From DQ towards DQG, one inequality at a time: the pentamethine cyanine cation (C₅H₉N₂⁺), (8e, 7o)

The model geometry is planar C2v, with these bond lengths in Å: C1–N1, C5–N2 1.32; C1–C2, C4–C5 1.38; C2–C3, C3–C4 1.39; N1–H1, N2–H9 1.01; N1–H2, N2–H8 1.01; C1–H3, C5–H7 1.08; C2–H4, C4–H6 1.08; C3–H5 1.08. Angles: C4–C3–C2 124°, C1–C2–C3 122°, N1–C1–C2 124°, H4–C2–C3 119°, H3–C1–C2 119°, H1–N1–C1 121°, H2–N1–C1 122°. Dihedrals: C4–C3–C2–C1 180°, N1–C1–C2–C3 180°, H1–N1–C1–C2 0°. H is the Coulomb Hamiltonian of 8 electrons in the 7 natural orbitals of a ¹A₁ CASSCF/6-31G solution, with 22 inner orbitals (12 a₁, 10 b₂) kept full. This finite model is defined by its integrals in double precision, and its lower bounds say nothing about the continuum.

Orbitals (C2v labels; main atomic weights):
1 (b₁): π(C–N, C–C); N 2p 52%, C1/C5 2p 33%
2 (a₂): π(C–N); N 2p 68%, C1/C5 2p 29%
3 (b₁): π(C2–C3, C3–C4); C2/C4 2p 40%, C3 2p 37%
4 (a₂): mixed π; C2/C4 2p 62%, N 2p 19%
5 (b₁): π*(C–N, C–C); C3 2p 38%, C1/C5 2p 36%
6 (a₂): π*(C–N, C–C); C1/C5 2p 52%, C2/C4 2p 34%
7 (b₁): π*(C–C); C2/C4 2p 42%, C1/C5 2p 29%

The determinant Φ with occupations |2222000⟩ lies at −303.1459 hartree. E is H's lowest singlet eigenvalue, in millihartree (mEh) from there, and −E will be called the correlation energy. Starting from the DQ lower bound, how much does each short violated inequality of type G buy?

Energy bounds are rounded outwards (lower ones down, upper ones up). The gaps and percentages that follow come from the printed numbers.

⟨H⟩ is linear in the one- and two-electron density matrices (the moments), so its minimum under conditions that every state obeys is a lower bound, here certified in interval arithmetic. The minimizing moments are called the optimum. With annihilators a, occupations n = a†a and their total N, ⟨B†B⟩ ≥ 0 for any linear combination B of monomials aa (D), a†a† (Q) or a†a (G). The moments are spin-invariant, and obey the sum rules ⟨X(N − 8)⟩ = ⟨XS_z⟩ = 0 for X = 1 or a†a.

Full CI (254 ¹A₁ functions) gives a state Ψ with the leading weights |2222000⟩ 0.933, |2211011⟩ 0.0076, |2202200⟩ 0.0074, |2220200⟩ 0.0070, |2220020⟩ 0.0068, |1122110⟩ 0.0056 and occupations 1.978, 1.977, 1.957, 1.951, 0.059, 0.046, 0.033. Ψ proves E ≤ −59.25 and is numerically exact, so a lower bound's gap to that is its own slack. DQ gives E ≥ −323.5, a gap of 446% of the correlation energy, and DQG gives E ≥ −73.63 (24%, in 0.08 s). Each step below finds a few monomials that expose a violation in the last optimum, imposes the condition on all their combinations (a small block of its matrix), and minimizes again. Progress is given as a share of the way from DQ to DQG. Moments are uncertified, and those of the DQ optimum include the occupations 1.427, 1.519, 1.055, 1.034, 1.002, 0.993, 0.971.

Step 1. The optimum violates G on orbitals 4 [mixed π] and 6 [π*(C–N, C–C)]. For B = a†₄↑a₆↑, B†B = (1−n₄↑)n₆↑ = n₆↑ − n₄↑n₆↑ has the mean 0.011 in Ψ, but −0.264 in that optimum. Then E ≥ −323.4, up by 0.1, and 0.04% of the way.

Step 2. The optimum violates G on orbitals 4 [mixed π] and 6 [π*(C–N, C–C)]. Take B₁ = a†₆↓a₄↓ and B₂ = a†₄↑a₆↑.
rounded mean of | Ψ | after step 1
B₁†B₁ = n₄↓(1−n₆↓) = n₄↓ − n₄↓n₆↓ | 0.964 | 0.020
B₂†B₂ = (1−n₄↑)n₆↑ = n₆↑ − n₄↑n₆↑ | 0.011 | 0.000
B₁†B₂ = a†₄↓a₆↓a†₄↑a₆↑ = a†₄↑a†₄↓a₆↓a₆↑ | −0.083 | −0.271
In the last column B₂ has a mean square of about zero, which by Cauchy–Schwarz leaves no room for such a cross term. For B = B₁ + B₂, ⟨B†B⟩ = 0.020 + 0.000 − 2×0.271 = −0.522, against 0.809 in Ψ. Then E ≥ −323.3, up by 0.1, and 0.1% of the way.

Step 3. The optimum violates G on orbitals 4 [mixed π], 5 [π*(C–N, C–C)] and 7 [π*(C–C)]. Take B₁ = a†₄↑a₇↓ and B₂ = a†₄↑a₅↓.
rounded mean of | Ψ | after step 2
B₁†B₁ = (1−n₄↑)n₇↓ = n₇↓ − n₄↑n₇↓ | 0.005 | 0.086
B₂†B₂ = (1−n₄↑)n₅↓ = n₅↓ − n₄↑n₅↓ | 0.009 | 0.018
B₁†B₂ = (1 − n₄↑)a†₇↓a₅↓ | 0.000 | 0.357
In the last column the cross term's size exceeds the Cauchy–Schwarz limit √(0.086×0.018) = 0.039. For B = B₁ − B₂, ⟨B†B⟩ = 0.086 + 0.018 − 2×0.357 = −0.610, against 0.014 in Ψ. Then E ≥ −323.1, up by 0.2, and 0.2% of the way.

Step 4. The optimum violates G on orbitals 2 [π(C–N)], 5 [π*(C–N, C–C)] and 7 [π*(C–C)]. Take B₁ = a†₂↑a₅↓ and B₂ = a†₂↑a₇↓.
rounded mean of | Ψ | after step 3
B₁†B₁ = (1−n₂↑)n₅↓ = n₅↓ − n₂↑n₅↓ | 0.005 | 0.050
B₂†B₂ = (1−n₂↑)n₇↓ = n₇↓ − n₂↑n₇↓ | 0.002 | −0.049
B₁†B₂ = (1 − n₂↑)a†₅↓a₇↓ | −0.003 | −0.230
The last column's −0.049 for B₂ is already impossible, and the cross term makes it worse. For B = B₁ + B₂, ⟨B†B⟩ = 0.050 − 0.049 − 2×0.230 = −0.459, against 0.001 in Ψ. Then E ≥ −322.9, up by 0.2, and 0.2% of the way.

Step 5. The optimum violates G on orbitals 6 [π*(C–N, C–C)] and 7 [π*(C–C)]. For B = a†₆↑a₇↑, B†B = (1−n₆↑)n₇↑ = n₇↑ − n₆↑n₇↑ has the mean 0.016 in Ψ, but −0.204 in that optimum. Then E ≥ −322.8, up by 0.1, and 0.3% of the way.

Step 6. The optimum violates G on orbitals 6 [π*(C–N, C–C)] and 7 [π*(C–C)]. Take B₁ = a†₇↓a₆↓ and B₂ = a†₆↑a₇↑.
rounded mean of | Ψ | after step 5
B₁†B₁ = n₆↓(1−n₇↓) = n₆↓ − n₆↓n₇↓ | 0.023 | 0.013
B₂†B₂ = (1−n₆↑)n₇↑ = n₇↑ − n₆↑n₇↑ | 0.016 | 0.000
B₁†B₂ = a†₆↓a₇↓a†₆↑a₇↑ = a†₆↑a†₆↓a₇↓a₇↑ | 0.007 | −0.273
In the last column B₂ has a mean square of about zero, which by Cauchy–Schwarz leaves no room for such a cross term. For B = B₁ + B₂, ⟨B†B⟩ = 0.013 + 0.000 − 2×0.273 = −0.533, against 0.053 in Ψ. Then E ≥ −321.6, up by 1.2, and 0.8% of the way.

Step 7. The optimum violates G on orbitals 1 [π(C–N, C–C)], 5 [π*(C–N, C–C)] and 7 [π*(C–C)]. Take B₁ = a†₁↑a₅↓ and B₂ = a†₁↑a₇↓.
rounded mean of | Ψ | after step 6
B₁†B₁ = (1−n₁↑)n₅↓ = n₅↓ − n₁↑n₅↓ | 0.004 | −0.010
B₂†B₂ = (1−n₁↑)n₇↓ = n₇↓ − n₁↑n₇↓ | 0.003 | −0.038
B₁†B₂ = (1 − n₁↑)a†₅↓a₇↓ | −0.002 | −0.243
The last column's −0.038 for B₂ is already impossible, and the cross term makes it worse. For B = B₁ + B₂, ⟨B†B⟩ = −0.010 − 0.038 − 2×0.243 = −0.534, against 0.003 in Ψ. Then E ≥ −320.5, up by 1.1, and 1.2% of the way.

Step 8. The optimum violates G on orbitals 4 [mixed π], 5, 6 [π*(C–N, C–C)] and 7 [π*(C–C)]. Take B₁ = a†₄↑a₅↑, B₂ = a†₇↑a₆↑ and B₃ = a†₆↓a₇↓.
rounded mean of | Ψ | after step 7
B₁†B₁ = (1−n₄↑)n₅↑ = n₅↑ − n₄↑n₅↑ | 0.009 | 0.257
B₂†B₂ = n₆↑(1−n₇↑) = n₆↑ − n₆↑n₇↑ | 0.023 | 0.180
B₃†B₃ = (1−n₆↓)n₇↓ = n₇↓ − n₆↓n₇↓ | 0.016 | 0.159
B₁†B₂ = a†₅↑a₄↑a†₇↑a₆↑ = a†₅↑a†₇↑a₆↑a₄↑ | 0.000 | 0.294
B₁†B₃ = a†₅↑a₄↑a†₆↓a₇↓ = a†₅↑a†₆↓a₇↓a₄↑ | 0.000 | 0.258
B₂†B₃ = a†₆↑a₇↑a†₆↓a₇↓ = a†₆↑a†₆↓a₇↓a₇↑ | 0.007 | −0.169
For B = B₁ − B₂ − B₃, the last column gives ⟨B†B⟩ = 0.257 + 0.180 + 0.159 − 2×0.294 − 2×0.258 − 2×0.169 = −0.846, against 0.062 in Ψ. Then E ≥ −313.3, up by 7.2, and 4.1% of the way.

Step 9. The optimum violates G on orbitals 1 [π(C–N, C–C)], 4 [mixed π], 6 [π*(C–N, C–C)] and 7 [π*(C–C)]. Take B₁ = a†₄↓a₆↓ and B₂ = a†₁↑a₇↑.
rounded mean of | Ψ | after step 8
B₁†B₁ = (1−n₄↓)n₆↓ = n₆↓ − n₄↓n₆↓ | 0.011 | 0.073
B₂†B₂ = (1−n₁↑)n₇↑ = n₇↑ − n₁↑n₇↑ | 0.003 | 0.048
B₁†B₂ = a†₆↓a₄↓a†₁↑a₇↑ = −a†₁↑a†₆↓a₇↑a₄↓ | −0.001 | −0.272
In the last column the cross term's size exceeds the Cauchy–Schwarz limit √(0.073×0.048) = 0.059. For B = B₁ + B₂, ⟨B†B⟩ = 0.073 + 0.048 − 2×0.272 = −0.423, against 0.012 in Ψ. Then E ≥ −310.2, up by 3.1, and 5.3% of the way.

Step 10. The optimum violates G on orbitals 2 [π(C–N)], 5 [π*(C–N, C–C)] and 7 [π*(C–C)]. Take B₁ = a†₂↑a₅↑ and B₂ = a†₂↑a₇↑.
rounded mean of | Ψ | after step 9
B₁†B₁ = (1−n₂↑)n₅↑ = n₅↑ − n₂↑n₅↑ | 0.006 | 0.096
B₂†B₂ = (1−n₂↑)n₇↑ = n₇↑ − n₂↑n₇↑ | 0.002 | −0.025
B₁†B₂ = (1 − n₂↑)a†₅↑a₇↑ | −0.003 | −0.161
The last column's −0.025 for B₂ is already impossible, and the cross term makes it worse. For B = B₁ + B₂, ⟨B†B⟩ = 0.096 − 0.025 − 2×0.161 = −0.251, against 0.002 in Ψ. Then E ≥ −309.1, up by 1.1, and 5.8% of the way.

Some later steps, taken in the same way:
step | type | the block's lowest eigenvalue | E ≥ | of the way | gap over −E
15 | G | −0.12 | −300.9 | 9.0% | 408%
20 | G | −0.11 | −292.4 | 12% | 394%
30 | G | −0.064 | −281.0 | 17% | 374%
40 | G | −0.033 | −273.4 | 20% | 361%

At step 10, withdrawing the block of step 1, 2, 3, 4, 5, 6, 7, 8, 9 or 10 would cost under 0.1, under 0.1, 0.1, 7.3, under 0.1, under 0.1, 6.8, 11.2, 3.8 or 1.1 mEh. After step 40, the whole matrix still has an eigenvalue of −1.3 in G.